Onsager's bound for 33 line charges in a round harmonic trap

33 classical line charges (or point vortices) move in a plane: 15 of kind A (charge q = 3, stiffness s = 1), 12 of kind B (charge q = 1, stiffness s = 2) and 6 of kind C (charge q = 1, stiffness s = 3). A pair at distance r has the energy −qq′ ln r, and the trap gives each particle qsρ²/2, where ρ is its distance from the centre. Enclose the lowest energy E₀.

Bounds are rounded outwards (lower ones down, upper ones up). Percentage gaps come from the printed bounds.

Onsager's idea is to smear each charge over a disc of radius a. By Newton's theorem that can only lower the repulsions, and it adds the self-energy q²(1/8 − ½ ln a). The result is a charged fluid, whose energy is convex in its density, so it can't lie below the fluid's equilibrium.

The fluid. A layer that encloses the charge y balances at ρ² = y/s, and adds (y/2)(1 − ln(y/s)) per unit charge, whose integral is y²(3/8 − ¼ ln(y/s)). Stiffer kinds lie inside, with empty gaps between them.
kind | y | ρ | energy
C | 0 to 6 | 0 to 1.414 | 7.26
B | 6 to 18 | 1.732 to 3 | −60.09
A | 18 to 63 | 4.243 to 7.937 | −2510.03
The total is −2562.86.

Smearing also raises a particle's trap energy by (1/4)qsa². The two costs are least at a² = q/s, when the disc has the fluid's density, and then total q²(3/8 − ½ ln a). The table uses the unrounded a.
kind | a | cost each | cost in all
A | 1.7321 | 0.90312 | 13.55
B | 0.7071 | 0.54829 | 6.58
C | 0.5774 | 0.64965 | 3.90
Subtracting 24.03 gives E₀ ≥ −2586.89.

The best of 300 numerical descents gives −2586.89 ≤ E₀ ≤ −2583.47. Its particles lie at these ρ:
kind | fluid | crystal | 2a | median distance to the nearest particle of any kind
A | 4.24–7.94 | 6 at 5.74–5.83, 2 at 6.18, 7 at 6.53–6.69 | 3.46 | 2.72
B | 1.73–3.00 | 12 at 2.35–2.46 | 1.41 | 1.22
C | 0.00–1.41 | 1 at 0.01, 5 at 0.99–1.01 | 1.15 | 1.00

Overlapping discs account for 22.4% of the gap (uncertified, from unrounded values): 15 AA pairs within 3.46, the closest at 2.63 (22.0%); 12 BB pairs within 1.41, the closest at 1.22 (0.3%) and 5 CC pairs within 1.15, the closest at 1.00 (0.1%). The rest is the smeared crystal's energy above the fluid's. Relative to Σq² = 153, the gap is 2.2%. Other shapes, each at its best size, do no better:
smearing | lower bound | gap
hollow rings | −2594.3 | 7.1%
Gaussian clouds | −2589.84 | 4.2%
discs of one radius, 1.326 | −2598.7 | 10%